Slowest relaxation of a stirred mixture of 3 species

N particles react by
2A ⇌ A + B, k = 2 forward, 6 back
A + B ⇌ B + C, k = 2 forward, 2 back
A + B ⇌ 2C, k = 3 forward, 1 back
at rates k·nn′/N, or k·n(n − 1)/N for like reactants. Bound the master equation's least nonzero decay rate Δ, over all compositions, as N → ∞.

All bounds are rounded outwards (lower ones down, upper ones up). The percentage width comes from the printed bounds.

Write dp/dt = −Hp/N. Detailed balance holds at A:B:C = 3:1:3, so H is similar to a sum of positive terms hᵢⱼ, one for each pair of particles. Two particles: H = [[4,−6,0,0], [−4,11,−2,−2], [0,−2,2,0], [0,−3,0,2]] on AA,AB,BC,CC; and H = 0 on any other pair. So a pair term has norm at most 14.179.

Upper bounds. The fractions obey a′ = −2a² + ab + 2bc + c², b′ = 2a² − 9ab + c², c′ = 8ab − 2bc − 2c². Near an equilibrium, linear observables are eigenfunctions up to an error of order 1/√N, so each nonzero eigenvalue x of the linearized dynamics is at least Δ. Among the species present, its matrix is minus the Jacobian. For absent species it is instead minus the rate matrix of one such particle in that background, which counts as lost when a reaction leaves two of them. For example, by composition A:B:C,
0:1:0 has [[11,0,−2], [0,0,0], [−2,0,2]], x(x² − 13x + 18) = 0, so Δ ≤ (13 − √97)/2 ≤ 1.57558.
3:1:3 has [[11,−9,−8], [−3,27,−6], [−8,−18,14]]/7, x(7x² − 52x + 90) = 0, so Δ ≤ (26 − √46)/7 ≤ 2.746.

Lower bounds. H² sums products of pair terms that coincide (≥ 0), share one particle (T) or are disjoint (R ≥ 0). If T + tR ≥ κH for n particles and some fixed t, averaging over the n-subsets of N particles gives T + tR(n − 3)/(N − 3) ≥ κH(N − 2)/(n − 2). For large N the left side is at most H², so Δ ≥ κ/(n − 2). For n = 3, κ is the least generalized eigenvalue away from the zero mode. On the class of connected states on which H acts:
AAA,AAB,AAC,ABB,ABC,ACC,BBC,BCC,CCC: H = [[12,−12,0,0,0,0,0,0,0], [−12,26,0,−12,−2,−2,0,0,0], [0,0,4,0,−6,0,0,0,0], [0,−4,0,22,0,0,−4,−2,0], [0,−4,−4,0,13,0,0,−4,−6], [0,−6,0,0,0,2,0,0,0], [0,0,0,−4,0,0,4,0,0], [0,0,0,−6,−2,0,0,6,0], [0,0,0,0,−3,0,0,0,6]], T = [[168,−276,0,144,12,12,0,0,0], [−276,538,8,−396,−52,−30,24,20,12], [0,24,0,0,−12,0,0,0,0], [48,−132,0,250,12,8,−52,−30,0], [24,−104,−8,72,64,4,0,−24,−36], [36,−90,0,72,6,6,0,0,0], [0,8,0,−52,0,0,16,4,0], [0,20,0,−90,−12,0,12,30,0], [0,12,0,0,−18,0,0,0,24]], 5κ⁸ − 206κ⁷ + 2635κ⁶ − 12162κ⁵ + 2996κ⁴ + 117980κ³ − 234680κ² − 34176κ + 244224 = 0, κ = −2.866
That proves nothing.

Lower bounds on Δ as n grows. Knabe's version uses only the n-particle gap ε and the pair term's norm, and the other columns are κ/(n − 2):
n | largest matrix | gap ε of H ≥ | Knabe (ε − 14.179)/(n − 2) | t = 0 | t = 1 | t = 100 | seconds
3 | 9 | 1.165 | none | fails (≈ −2.9) | fails (≈ −2.9) | fails (≈ −2.9) | 0.01
4 | 14 | 3.089 | none | fails (≈ −1.4) | fails (≈ −0.55) | 0.886 | 0.01
5 | 20 | 5.603 | none | fails (≈ −0.58) | 0.548 | 1.530 | 0.02
7 | 35 | 9.115 | none | 0.252 | 1.25 | 1.5703 | 0.02
10 | 65 | 13.89 | none | 0.682 | 1.41 | 1.5731 | 0.03
15 | 135 | 21.79 | 0.585 | 0.899 | 1.485 | 1.5741 | 0.08
25 | 350 | 37.56 | 1.01 | 0.990 | 1.527 | 1.57479 | 0.7

So 1.57479 ≤ Δ ≤ 1.57558, a width of 0.050% of the upper bound. A worst state (uncertified) at n = 25, t = 100 has mean composition <1:96:4%, against 0:100:0% for the best equilibrium above.